Three-index conditions on a few orbitals: triplet tetramethyleneethane (C₆H₈), (8e, 8o)

The model geometry, chosen for the triplet, is D2, with these bond lengths in Å: C1–C2, C2–C3, C4–C5, C4–C6 1.38; C2–C4 1.49; C1–H1, C3–H3, C5–H6, C6–H8 1.07; C1–H2, C3–H4, C5–H5, C6–H7 1.08. Angles: C1–C2–C4 119°, H1–C1–C2 121°, H2–C1–C2 121°. Dihedrals: C1–C2–C4–C5 129°, H1–C1–C2–C4 −1°, H2–C1–C2–C4 −179°, C3–C2–C4–C5 −51°. H is the Coulomb Hamiltonian of 8 electrons in the 8 natural orbitals of a ³B₁ CASSCF/6-31G solution, with 18 inner orbitals (5 a, 5 b₁, 4 b₂, 4 b₃) kept full. This finite model is defined by its integrals in double precision, and its lower bounds say nothing about the continuum.

Orbitals (D2 labels; main atomic weights):
1 (a): σ(C2–C4); C2/C4 2p 74%, C2/C4 2s 22%
2 (b₃): π(C–C); C2/C4 2p 56%, C1/C3/C5/C6 2p 43%
3 (b₂): π(C–C); C1/C3/C5/C6 2p 59%, C2/C4 2p 40%
4 (a), 5 (b₁): nonbonding; C1/C3/C5/C6 2p 99%
6 (b₃): π*(C–C); C1/C3/C5/C6 2p 57%, C2/C4 2p 43%
7 (b₂): π*(C–C); C2/C4 2p 58%, C1/C3/C5/C6 2p 41%
8 (b₁): σ*(C2–C4); C2/C4 2p 60%, C2/C4 2s 37%

The determinant Φ with occupations |22211000⟩ and unpaired spins up lies at −231.6474 hartree. E is H's lowest triplet eigenvalue, in millihartree (mEh) from there, and −E will be called the correlation energy. On which orbitals must T1 and T2′ be imposed to mend the DQG lower bound?

Energy bounds are rounded outwards (lower ones down, upper ones up). The gaps and percentages that follow come from the printed numbers.

⟨H⟩ is linear in the one- and two-electron density matrices (the moments), so its minimum under conditions that every state obeys is a lower bound, here certified in interval arithmetic. The minimizing moments are called the optimum. With annihilators a, occupations n = a†a and their total N, ⟨B†B⟩ ≥ 0 for any linear combination B of monomials aa (D), a†a† (Q) or a†a (G). For aaa (T1) or a†aa (T2), the three-electron terms cancel in ⟨B†B + BB†⟩ ≥ 0. T2′ is ⟨B†B + CC†⟩ ≥ 0, where C is of type a†aa and B adds single annihilators to it. With S_z = S = 1, the sum rules are ⟨X(N↑ − 5)⟩ = ⟨X(N↓ − 3)⟩ = ⟨XS₊⟩ = 0 for X = 1 or a†a.

Full CI (592 ³B₁ functions) gives a state Ψ with the leading weights |22211000⟩ 0.837, |21211100⟩ 0.033, |22111010⟩ 0.029, |21111110⟩ 0.021, |22120100⟩ 0.018, |22102100⟩ 0.016 and occupations 1.981, 1.910, 1.886, 1.002, 0.998, 0.120, 0.085, 0.019. Ψ proves E ≤ −107.7300 and is numerically exact, so a lower bound's gap to that is its own slack. DQG gives E ≥ −114.96 in 0.4 s, a gap of 7.23 mEh, or 6.7% of the correlation energy.

Restricted to k orbitals, T1 and T2′ are matrices with one row for each operator, or C(2k,3) + 2k C(2k,2) + 2k rows. The DQG optimum, with (uncertified) occupations 1.976, 1.912, 1.873, 1.004, 0.997, 0.131, 0.084, 0.023, violates them by over 10⁻⁵ on 12 of the 28 pairs, 44 of the 56 triples and 70 of the 70 quadruples of orbitals. An eigenvalue is the least value of a condition's mean square over B with coefficients of norm 1. Each line below adds the conditions on one of the most violated sets to DQG, or on all sets of a size at once, as separate matrices.
orbitals | rows | lowest eigenvalue | E ≥ | DQG gap closed
{2,8} | 32 | −0.0034 | −114.93 | 0.4%
{1,7} | 32 | −0.0027 | −114.93 | 0.4%
{1,3,8} | 116 | −0.0047 | −114.71 | 3.5%
{1,6,8} | 116 | −0.0043 | −114.53 | 5.9%
{1,2,8} | 116 | −0.0040 | −114.62 | 4.7%
{1,3,6,8} | 288 | −0.0058 | −113.36 | 22%
{1,3,7,8} | 288 | −0.0052 | −114.46 | 6.9%
{1,2,3,8} | 288 | −0.0049 | −114.25 | 9.8%
{1,2,7,8} | 288 | −0.0048 | −113.40 | 22%
all pairs | 896 | – | −114.81 | 2.1%
all triples | 6496 | – | −114.06 | 12%

Now grow the best of those quadruples, 1 [σ(C2–C4)], 3 [π(C–C)], 6 [π*(C–C)] and 8 [σ*(C2–C4)], by adding each time the orbital that exposes the lowest eigenvalue. The DQG optimum violates T1 on the set. For B = a₈↑a₆↑a₁↑ (braces are anticommutators), {B†, B} = n₁↑n₆↑n₈↑ + (1−n₁↑)(1−n₆↑)(1−n₈↑) = 1 − n₁↑ − n₆↑ − n₈↑ + n₁↑n₆↑ + n₁↑n₈↑ + n₆↑n₈↑ has the rounded mean 0.000 in Ψ, but −0.004 in that optimum.
The DQG optimum violates T2′ on the set. For B = a†₃↓a₈↑a₁↑, {B†, B} = n₁↑(1−n₃↓)n₈↑ + (1−n₁↑)n₃↓(1−n₈↑) = n₃↓ − n₁↑n₃↓ + n₁↑n₈↑ − n₃↓n₈↑ has the mean 0.001 in Ψ, but −0.004 in that optimum. With 288 rows on {1,3,6,8} (0.4 s), E ≥ −113.36: 22% of the DQG gap is closed.

Adding orbital 2, 4, 5 or 7 would expose an eigenvalue of −0.0040, −0.0018, −0.0028 or −0.0040, so 7 [π*(C–C)] is next. The previous optimum violates T1 on the enlarged set. For B = a₈↓a₇↓a₁↓, {B†, B} = n₁↓n₇↓n₈↓ + (1−n₁↓)(1−n₇↓)(1−n₈↓) = 1 − n₁↓ − n₇↓ − n₈↓ + n₁↓n₇↓ + n₁↓n₈↓ + n₇↓n₈↓ has the rounded mean 0.000 in Ψ, but −0.002 in that optimum.
The previous optimum violates T2′ on the enlarged set. For B = a†₇↓a₈↑a₁↑, {B†, B} = n₁↑(1−n₇↓)n₈↑ + (1−n₁↑)n₇↓(1−n₈↑) = n₇↓ − n₁↑n₇↓ + n₁↑n₈↑ − n₇↓n₈↑ has the rounded mean 0.000 in Ψ, but −0.003 in that optimum. With 580 rows on {1,3,6,7,8} (0.6 s), E ≥ −112.73: 31% of the DQG gap is closed.

Adding orbital 2, 4 or 5 would expose an eigenvalue of −0.0059, −0.0028 or −0.0032, so 2 [π(C–C)] is next. The previous optimum violates T1 on the enlarged set. For B = a₈↑a₂↓a₁↓, {B†, B} = n₁↓n₂↓n₈↑ + (1−n₁↓)(1−n₂↓)(1−n₈↑) = 1 − n₁↓ − n₂↓ − n₈↑ + n₁↓n₂↓ + n₁↓n₈↑ + n₂↓n₈↑ has the mean 0.0009 in Ψ, but −0.0015 in that optimum.
The previous optimum violates T2′ on the enlarged set. Take B₁ = a†₇↓a₈↑a₂↓ and B₂ = a†₈↓a₈↑a₁↓.
rounded mean of | Ψ | optimum
{B₁†, B₁} = n₂↓(1−n₇↓)n₈↑ + (1−n₂↓)n₇↓(1−n₈↑) = n₇↓ − n₂↓n₇↓ + n₂↓n₈↑ − n₇↓n₈↑ | 0.0151 | 0.0097
{B₂†, B₂} = n₁↓n₈↑(1−n₈↓) + (1−n₁↓)(1−n₈↑)n₈↓ | 0.0030 | 0.0038
{B₁†, B₂} = −[n₈↑ + (1−n₈↑)]a†₂↓a†₈↓a₇↓a₁↓ = −a†₂↓a†₈↓a₇↓a₁↓ | 0.0053 | 0.0081
In the last column the cross term's size exceeds the Cauchy–Schwarz limit √(0.0097×0.0038) = 0.0061. For B = B₁ − B₂, ⟨B†B + BB†⟩ = 0.0097 + 0.0038 − 2×0.0081 = −0.0027, against 0.0075 in Ψ. With 1,024 rows on {1,2,3,6,7,8} (1.1 s), E ≥ −109.83: 71% of the DQG gap is closed.

Adding orbital 4 or 5 would expose an eigenvalue of −0.0022 or −0.0025, so 5 [nonbonding] is next. With 1,652 rows on {1,2,3,5,6,7,8} (2.4 s), E ≥ −109.374: 77% of the DQG gap is closed.

Orbital 4 [nonbonding] comes last. With 2,496 rows on {1,2,3,4,5,6,7,8} (6.2 s), E ≥ −107.9085: 98% of the DQG gap is closed, and 0.1785 mEh (0.17% of the correlation energy) is left.

Leaving one orbital out loses part of the full gain, from DQG to T1 and T2′ on all orbitals:
orbital | occupation in Ψ | E ≥ | share of the full gain lost
1 [σ(C2–C4)] | 1.981 | −112.76 | 69%
2 [π(C–C)] | 1.910 | −111.92 | 57%
3 [π(C–C)] | 1.886 | −111.31 | 48%
4 [nonbonding] | 1.002 | −109.374 | 21%
5 [nonbonding] | 0.998 | −109.384 | 21%
6 [π*(C–C)] | 0.120 | −111.40 | 50%
7 [π*(C–C)] | 0.085 | −111.98 | 58%
8 [σ*(C2–C4)] | 0.019 | −112.24 | 61%

So 6 of the 8 orbitals, with 41% of the rows, bring 73% of what all 8 gain.